Slowest relaxation of a stirred mixture of 3 species

N particles react by
A + C ⇌ B + C, k = 3 forward, 3 back
A + C ⇌ 2C, k = 3 forward, 2 back
at rates k·nn′/N, or k·n(n − 1)/N for like reactants. Bound the master equation's least nonzero decay rate Δ, over all compositions, as N → ∞.

All bounds are rounded outwards (lower ones down, upper ones up). The percentage width comes from the printed bounds.

Write dp/dt = −Hp/N. Detailed balance holds at A:B:C = 2:2:3, so H is similar to a sum of positive terms hᵢⱼ, one for each pair of particles. Two particles: H = [[6,−3,−4], [−3,3,0], [−3,0,4]] on AC,BC,CC; and H = 0 on any other pair. So a pair term has norm at most 9.542.

Upper bounds. The fractions obey a′ = −6ac + 3bc + 2c², b′ = 3ac − 3bc, c′ = 3ac − 2c². Near an equilibrium, linear observables are eigenfunctions up to an error of order 1/√N, so each nonzero eigenvalue x of the linearized dynamics is at least Δ. Among the species present, its matrix is minus the Jacobian. For absent species it is instead minus the rate matrix of one such particle in that background, which counts as lost when a reaction leaves two of them. For example, by composition A:B:C,
1:0:0 has [[0,0,0], [0,0,0], [0,0,6]], x²(x − 6) = 0, so Δ ≤ 6.
0:1:0 has [[0,0,0], [0,0,0], [0,0,3]], x²(x − 3) = 0, so Δ ≤ 3.
1:1:0 has [[0,0,0], [0,0,0], [0,0,3]]/2, x²(2x − 3) = 0, so Δ ≤ 3/2.
2:2:3 has [[18,−9,−6], [−9,9,0], [−9,0,6]]/7, x(7x² − 33x + 27) = 0, so Δ ≤ (33 − 3√37)/14 ≤ 1.0537.

Lower bounds. H² sums products of pair terms that coincide (≥ 0), share one particle (T) or are disjoint (R ≥ 0). If T + tR ≥ κH for n particles and some fixed t, averaging over the n-subsets of N particles gives T + tR(n − 3)/(N − 3) ≥ κH(N − 2)/(n − 2). For large N the left side is at most H², so Δ ≥ κ/(n − 2). For n = 3, κ is the least generalized eigenvalue away from the zero mode. On the class of connected states on which H acts:
AAC,ABC,ACC,BBC,BCC,CCC: H = [[12,−3,−4,0,0,0], [−6,9,0,−6,−4,0], [−6,0,16,0,−6,−12], [0,−3,0,6,0,0], [0,−3,−6,0,10,0], [0,0,−6,0,0,12]], T = [[72,−36,−72,18,36,48], [−72,54,36,−36,−36,0], [−108,27,246,0,−102,−216], [18,−18,0,18,0,0], [54,−27,−102,0,84,36], [36,0,−108,0,18,132]], 11κ⁵ − 340κ⁴ + 3261κ³ − 11142κ² + 9261κ − 972 = 0, κ = 0.1223
So Δ ≥ 0.122.

Lower bounds on Δ as n grows. Knabe's version uses only the n-particle gap ε and the pair term's norm, and the other columns are κ/(n − 2):
n | largest matrix | gap ε of H ≥ | Knabe (ε − 9.542)/(n − 2) | t = 0 | t = 1 | t = 100 | seconds
3 | 6 | 3.721 | none | 0.122 | 0.122 | 0.122 | 0.01
4 | 10 | 4.023 | none | 0.126 | 0.157 | 0.282 | 0.01
5 | 15 | 4.37 | none | 0.129 | 0.192 | 0.428 | 0.02
7 | 28 | 5.215 | none | 0.134 | 0.260 | 0.668 | 0.02
10 | 55 | 6.892 | none | 0.139 | 0.359 | 0.895 | 0.02
15 | 120 | 10.78 | 0.0952 | 0.144 | 0.515 | 1.030 | 0.06
25 | 325 | 21.64 | 0.526 | 0.150 | 0.767 | 1.0510 | 0.7

So 1.0510 ≤ Δ ≤ 1.0537, a width of 0.26% of the upper bound. A worst state (uncertified) at n = 25, t = 100 has mean composition 27:30:43%, against 29:29:43% (100% in all before rounding) for the best equilibrium above.